Conserved strings in a compass model in a field on an open chain of four sites

Each site has a spin ½ with Pauli matrices X, Y, Z, and a string is a product of these. Find the lowest eigenvalue E₀, and the next, of
  (a) H = −2X₁X₂ − 2Z₂Z₃ − 2X₃X₄ − X₁ − 2X₂ − 2X₃ − X₄
  (b) H = X₁X₂ + Z₂Z₃ + X₃X₄ − X₁ − X₂ − X₃ − X₄
  (c) H = −3X₁X₂ − 3Z₂Z₃ − 3X₃X₄ − 2X₁ − 2X₂ − 2X₃ − 2X₄
  (d) H = 2X₁X₂ + 2Z₂Z₃ + 2X₃X₄ − X₁ − X₂ − X₃ − X₄

Lower bounds are rounded down. Percentages come from the rounded numbers as printed.

(a) A sum Σ aP of mutually anticommuting strings squares to Σ a², so it is at least −√(Σ a²). Splitting the terms into such groups,
  −2Z₂Z₃ − 2X₃X₄ ≥ −√(4 + 4) = −2√2
  −X₁ − 2X₂ − 2X₁X₂ − 2X₃ − X₄ ≥ −8 (term by term)
and E₀ ≥ −8 − 2√2 ≥ −10.8285.

The independent strings q₁ = X₁, q₂ = X₄ and q₃ = X₂X₃ commute with each other and with every term, so each can be set to ±1. Since X₁X₂ = q₁·X₂, X₃X₄ = q₂q₃·X₂, X₃ = q₃·X₂, X₁ = q₁, X₄ = q₂,
  H = −q₁ − q₂ − 2Z₂Z₃ + (−2q₁ − 2q₂q₃ − 2 − 2q₃)X₂.
Here Z₂Z₃ and X₂ anticommute. In a sector their sum is traceless, and gives a square root with either sign.

Each row is a sector. Its lowest level is the constant, if any, minus the length of each vector of coefficients.
q₁ q₂ q₃ | constant | coefficients of Z₂Z₃, X₂ | lowest level
+ + + | −2 | (−2, −8) | −2 − 2√17 ≈ −10.246
+ + − | −2 | (−2, 0) | −4
+ − + | 0 | (−2, −4) | −2√5 ≈ −4.472
+ − − | 0 | (−2, −4) | −2√5 ≈ −4.472
− + + | 0 | (−2, −4) | −2√5 ≈ −4.472
− + − | 0 | (−2, 4) | −2√5 ≈ −4.472
− − + | 2 | (−2, 0) | 0
− − − | 2 | (−2, 0) | 0

Each choice of the q's and of the roots' signs holds one state. So E₀ = −2 − 2√17 ≈ −10.2462, with one state. The next level is −2√5, and the gap is 2 − 2√5 + 2√17 ≈ 5.7741. The first bound was 5.7% too low.

(b) Grouping the terms,
  Z₂Z₃ + X₃X₄ ≥ −√(1 + 1) = −√2
  −X₁ − X₂ + X₁X₂ − X₃ − X₄ ≥ −5 (term by term)
and E₀ ≥ −5 − √2 ≥ −6.4143.

As before,
  H = −q₁ − q₂ + Z₂Z₃ + (q₁ + q₂q₃ − 1 − q₃)X₂.

q₁ q₂ q₃ | constant | coefficients of Z₂Z₃, X₂ | lowest level
+ + + | −2 | (1, 0) | −3
+ + − | −2 | (1, 0) | −3
+ − + | 0 | (1, −2) | −√5 ≈ −2.236
+ − − | 0 | (1, 2) | −√5 ≈ −2.236
− + + | 0 | (1, −2) | −√5 ≈ −2.236
− + − | 0 | (1, −2) | −√5 ≈ −2.236
− − + | 2 | (1, −4) | 2 − √17 ≈ −2.123
− − − | 2 | (1, 0) | 1

Each choice of the q's and of the roots' signs holds one state. So E₀ = −3, with two states. The next level is −√5, and the gap is 3 − √5 ≈ 0.7639. The first bound was 114% too low.

(c) Grouping the terms,
  −3Z₂Z₃ − 3X₃X₄ ≥ −√(9 + 9) = −3√2
  −2X₁ − 2X₂ − 3X₁X₂ − 2X₃ − 2X₄ ≥ −11 (term by term)
and E₀ ≥ −11 − 3√2 ≥ −15.2427.

As before,
  H = −2q₁ − 2q₂ − 3Z₂Z₃ + (−3q₁ − 3q₂q₃ − 2 − 2q₃)X₂.

q₁ q₂ q₃ | constant | coefficients of Z₂Z₃, X₂ | lowest level
+ + + | −4 | (−3, −10) | −4 − √109 ≈ −14.440
+ + − | −4 | (−3, 0) | −7
+ − + | 0 | (−3, −4) | −5
+ − − | 0 | (−3, −6) | −3√5 ≈ −6.708
− + + | 0 | (−3, −4) | −5
− + − | 0 | (−3, 6) | −3√5 ≈ −6.708
− − + | 4 | (−3, 2) | 4 − √13 ≈ 0.394
− − − | 4 | (−3, 0) | 1

Each choice of the q's and of the roots' signs holds one state. So E₀ = −4 − √109 ≈ −14.4403, with one state. The next level is −7, and the gap is −3 + √109 ≈ 7.4403. The first bound was 5.6% too low.

(d) Grouping the terms,
  2Z₂Z₃ + 2X₃X₄ ≥ −√(4 + 4) = −2√2
  −X₁ − X₂ + 2X₁X₂ − X₃ − X₄ ≥ −6 (term by term)
and E₀ ≥ −6 − 2√2 ≥ −8.8285.

As before,
  H = −q₁ − q₂ + 2Z₂Z₃ + (2q₁ + 2q₂q₃ − 1 − q₃)X₂.

q₁ q₂ q₃ | constant | coefficients of Z₂Z₃, X₂ | lowest level
+ + + | −2 | (2, 2) | −2 − 2√2 ≈ −4.828
+ + − | −2 | (2, 0) | −4
+ − + | 0 | (2, −2) | −2√2 ≈ −2.828
+ − − | 0 | (2, 4) | −2√5 ≈ −4.472
− + + | 0 | (2, −2) | −2√2 ≈ −2.828
− + − | 0 | (2, −4) | −2√5 ≈ −4.472
− − + | 2 | (2, −6) | 2 − 2√10 ≈ −4.325
− − − | 2 | (2, 0) | 0

Each choice of the q's and of the roots' signs holds one state. So E₀ = −2 − 2√2 ≈ −4.8284, with one state. The next level is −2√5, and the gap is 2 + 2√2 − 2√5 ≈ 0.3563. The first bound was 83% too low.